Certifying the spin gap of a 12-site piece of the triangular lattice in the Hubbard model

The sites, with one orbital each, lie on a triangular grid:

   1       2   3
 4   5   6       7
   8       9  10
11  12

The 15 nearest-neighbour bonds are 2–3, 4–5–6, 9–10, 11–12, 1–4, 1–5, 2–6, 3–7, 4–8, 5–8, 6–9, 7–10, 8–11 and 8–12. The Hamiltonian is H = −t Σ hᵢⱼ + U Σ nᵢ↑nᵢ↓, where hᵢⱼ = Σσ (c†ᵢσ cⱼσ + h.c.) hops along a bond. Here t = 1 and U = 3, so energies are in units of t.

For 10 electrons in this finite lattice model, E(S) is the lowest energy with total spin S. Which spin lies lowest, and by how much?

Bounds are rounded outwards (lower ones down, upper ones up). Gaps and percentages come from the rounded numbers.

The one-electron levels are −2.956, −2.026, −1.551, −1 (twice), 0.479, 0.654, 1 (twice), 1.366, 1.808 and 2.226, so 10 free electrons close a shell below a gap of 1.479. The table has the first four of the six possible spins.

S | multiplets | free electrons | E(S) ≤ (Lanczos vector)
0 | 169,884 | −17.07 | −12.031
1 | 283,140 | −15.59 | −11.159
2 | 141,570 | −13.93 | −9.993
3 | 30,030 | −11.38 | −8.489

The trial states suggest Δ = E(1) − E(0) ≈ 0.872, but a positive lower bound on Δ needs a lower bound on E(1) above −12.031. We minimize ⟨H⟩ over moments for which ⟨A†B⟩ is a positive semidefinite matrix, and verify the dual solution in interval arithmetic. The sector enters as ⟨A†Z⟩ = 0 for Z = Σnᵢ − 10 and the total Sᶻ − S and S⁺, which annihilate a multiplet's top state. Moments are averaged over the four permutations of the sites that preserve H. Rung 0 draws A and B from 1, cᵢσ, nᵢ, nᵢ↑nᵢ↓, cᵢ↑cᵢ↓ and the spins Sᵢ, and each later rung adds a family, all together with adjoints, spin-rotated images and i ↔ j.

rung | added | moments | seconds | E(0) ≥ | E(1) ≥ | Δ ≥ | Δ ≤
0 | – | 295 and 538 | 0.3 | −17.066 | −15.588 | −3.557 | 5.907
1 | nᵢ↓cᵢ↑ on the 12 sites | 412 and 772 | 0.5 | −12.739 | −12.228 | −0.197 | 1.580
2 | Sᶻᵢcⱼ↑ + S⁻ᵢcⱼ↓ on the 15 bonds | 930 and 1862 | 4.1 | −12.281 | −11.668 | 0.363 | 1.122
3 | Sᶻᵢcₖ↑ + S⁻ᵢcₖ↓ on the 16 pairs i, k two bonds apart | 1786 and 3771 | 34 | −12.196 | −11.578 | 0.453 | 1.037

Rung 2 is the first to prove Δ > 0, and the last bracket is 67% as wide as the expected gap. For the other spins, rung 1 without the condition on S⁺ gives E(S) ≥ −11.082 for all S ≥ 2. So the ground state is a singlet, and these bounds put every other spin at least 0.453 higher. The differences of each rung's two lower bounds, 0.511, 0.613 and 0.618 from rung 1 on, are only estimates. At rung 2, a rotation-invariant mixture with only ⟨S²⟩ ≥ 2 has 930 moments and gives E(1) ≥ −12.284, a loss of 0.616. Keeping Sᶻ = 1 but dropping the condition on S⁺ gives −11.668, with no loss at these digits.

Some uncertified moments at rung 3, beside the symmetry-averaged trial states', are:

moment | S = 0, optimum | S = 0, trial | S = 1, optimum | S = 1, trial
⟨Sᶻ₁⟩ | 0.000 | 0.000 | 0.262 | 0.313
⟨Sᶻ₂⟩ | 0.000 | 0.000 | 0.105 | 0.056
⟨Sᶻ₃⟩ | 0.000 | 0.000 | 0.081 | 0.026
⟨Sᶻ₄⟩ | 0.000 | 0.000 | 0.026 | 0.005
⟨Sᶻ₅⟩ | 0.000 | 0.000 | 0.023 | 0.017
⟨Sᶻ₆⟩ | 0.000 | 0.000 | 0.088 | 0.189
⟨Sᶻ₇⟩ | 0.000 | 0.000 | 0.102 | 0.216
⟨Sᶻ₈⟩ | 0.000 | 0.000 | 0.066 | 0.067
⟨h₁₄⟩ | 1.191 | 1.203 | 0.897 | 0.879
⟨h₁₅⟩ | 0.936 | 0.991 | 0.671 | 0.582
⟨h₂₃⟩ | 1.192 | 1.200 | 1.067 | 1.290
⟨h₂₆⟩ | 1.066 | 1.087 | 0.947 | 0.819
⟨h₃₇⟩ | 1.145 | 1.160 | 1.042 | 0.895
⟨h₄₅⟩ | 1.063 | 1.076 | 1.142 | 1.229
⟨h₄₈⟩ | 0.645 | 0.633 | 0.748 | 0.729
⟨h₅₆⟩ | 0.798 | 0.767 | 0.771 | 0.743
electrons per orbital at −1.000 | 1.819 | 1.853 | 1.480 | 1.434
electrons per orbital at 0.479 | 0.138 | 0.065 | 0.739 | 0.915
electrons per orbital at 0.654 | 0.091 | 0.086 | 0.196 | 0.073
electrons per orbital at 1.000 | 0.097 | 0.098 | 0.127 | 0.132

For other values of U the first rungs give these lower bounds on Δ.

U | E(0) ≤ | E(1) ≤ | difference | rung 1 | rung 2
−8 | −44.808 | −39.847 | 4.961 | 2.663 | 3.111
−2 | −22.063 | −20.243 | 1.820 | 0.963 | 1.085
1 | −15.074 | −13.786 | 1.288 | 0.954 | 1.120
2 | −13.400 | −12.321 | 1.079 | 0.342 | 0.724
4 | −10.940 | −10.249 | 0.691 | −0.632 | 0.067
8 | −8.455 | −8.132 | 0.323 | −1.500 | −0.503
16 | −6.746 | −6.603 | 0.143 | −1.890 | −0.746